Closed-form bounds for a benzenoid C₂₈H₁₆ non-Kekulé diradical of seven rings in the Hubbard model

The molecule is C₂₈H₁₆, with the SMILES [CH]1C=CC2=C3C=C4C(=CC5=CC=CC6=CC=CC4=C65)C=C3C=C3[CH]C=CC1=C32. Its 28 carbons, numbered in that order, have one π orbital each, and the 34 bonds are 1–2–…–19, 20–21–…–28, 1–27, 4–28, 5–21, 7–18, 8–20, 10–19, 14–19 and 23–28. The Hamiltonian is H = −t Σ hᵢⱼ + U Σ nᵢ↑nᵢ↓, where hᵢⱼ = Σσ (c†ᵢσ cⱼσ + h.c.) hops along a bond. Here t = 1 and U = 4, so energies are in units of t.

We bracket E₀, the lowest energy of this finite lattice model with 28 π electrons, from the bond graph and its spectrum. Working figures are rounded, while bounds come from interval arithmetic.

Bounds are rounded outwards (lower ones down, upper ones up), and working figures to the nearest. Gaps and percentages come from the printed bounds.

The graph is bipartite, with the 15 atoms 1, 3, 5, 7, 9, 11, 13, 15, 17, 19, 20, 22, 24, 26 and 28 on one sublattice and 13 on the other, so by Lieb's theorem the ground state has spin 1. Its adjacency matrix A has two zero eigenvalues, and the others are ±x, where y = x² solves y¹³ − 34y¹² + 509y¹¹ − … − 5292 = 0. So x = 2.5852, 2.4495, 2.1010, 1.7801, 1.7321 (twice), 1.3325, 1.2593, 1 (four times) and 0.6102. Dropping the repulsion gives E₀ ≥ −2Σx ≥ −39.164.

Langer and Mattis's bound splits H − 28 by spin, into two copies of Tσ + Σsᵢ(nᵢσ − ½), where Tσ is one spin's hopping and sᵢ = 2nᵢ,−σ − 1 = ±1 is conserved. With s the diagonal matrix of those signs, each is at least −½tr√(A² + 1 − (As + sA)). Changing sign on one sublattice reverses only the last term, so by concavity it can be dropped:
E₀ ≥ 28 − tr√(A² + 1) ≈ 28 − 2(2.7719 + 2.6458 + 2.3268 + 2.0418 + 2×2.0000 + 1.6660 + 1.6081 + 4×1.4142 + 1.1715) − 2×1 = −21.7774, and the certified bound is E₀ ≥ −21.778.

Counting closed walks avoids the eigenvalues. From tr A² = 68, Jensen's inequality gives E₀ ≥ 28 − 28√(17/7 + 1) ≥ −23.846. The graph has 34 bonds, 52 two-bond paths, 80 three-bond paths, 12 three-armed stars and seven 6-cycles, so tr A⁴ = 2×34 + 4×52 = 276 and tr A⁶ = 2×34 + 12×52 + 6×80 + 12×12 + 12×7 = 1400. The Gauss rule with these moments of y = x² has nodes at the roots of 194y² − 1277y + 1189, 1.1225 and 5.4600, with weights 19.5689 and 8.4311. It can only overestimate √(y + 1), whose fourth derivative is negative, so E₀ ≥ −21.939, which recovers 92% of the 2.068 that Jensen lost.

For upper bounds, let the two spins fill the negative levels of −A with opposite staggered potentials ±Δ. At Δ = 1.5, with ω = √(x² + Δ²), each eigenvalue ±x contributes −x²/ω to the hopping energy and Δ/ω to the total staggered moment.

x | eigenvalues | ω | x²/ω | Δ/ω
2.5852 | 2 | 2.9889 | 2.2360 | 0.5019
2.4495 | 2 | 2.8723 | 2.0889 | 0.5222
2.1010 | 2 | 2.5815 | 1.7099 | 0.5811
1.7801 | 2 | 2.3278 | 1.3613 | 0.6444
1.7321 | 4 | 2.2913 | 1.3094 | 0.6547
1.3325 | 2 | 2.0064 | 0.8849 | 0.7476
1.2593 | 2 | 1.9585 | 0.8097 | 0.7659
1.0000 | 8 | 1.8028 | 0.5547 | 0.8320
0.6102 | 2 | 1.6194 | 0.2299 | 0.9263
0.0000 | 2 | 1.5000 | 0.0000 | 1.0000

The hopping energy is −28.3164, and the moment per atom is m = 0.73763. Each atom's double occupancy is (1 − mᵢ²)/4, and uneven moments only lower the total, so this spin-density wave's repulsion is at most 28(1 − m²) ≈ 12.7653, and E₀ ≤ −15.551. A self-consistent unrestricted determinant reaches −15.601, with |n↑ − n↓| = 0.78 (9, 20, 22), 0.77 (1, 3, 6, 11, 13, 15, 17, 24, 26), 0.76 (2, 12, 16, 25), 0.68 (4, 5, 7, 18, 19, 28) and 0.67 (8, 10, 14, 21, 23, 27) on the atoms in brackets.

A product of singlets puts the six-electron ground state on the hexagons {1, 2, 3, 4, 27, 28}, {5, 6, 7, 8, 20, 21} and {10, 11, 12, 13, 14, 19} (at most −3.6687 each) and the two-electron one on 15–16, 17–18, 23–24 and 25–26 (2 − √8 = −0.8284 each), and leaves one electron on each of atoms 9 and 22. The other 12 bonds average to zero, so E₀ ≤ −14.319.

With the unrestricted determinant, −21.778 ≤ E₀ ≤ −15.601, a gap of 40% of that state's binding energy from separate atoms. Redoing the closed-form constructions at other U gives:

U | E₀ ≥ | ≤ spin-density wave | ≤ product of singlets | gap to the best of these
0.5 | −36.073 | −35.681 | −28.887 | 1.1%
1 | −33.291 | −32.219 | −26.049 | 3.3%
2 | −28.573 | −25.409 | −21.172 | 12%
8 | −14.205 | −8.294 | −8.032 | 71%
16 | −8.032 | −4.223 | −4.165 | 90%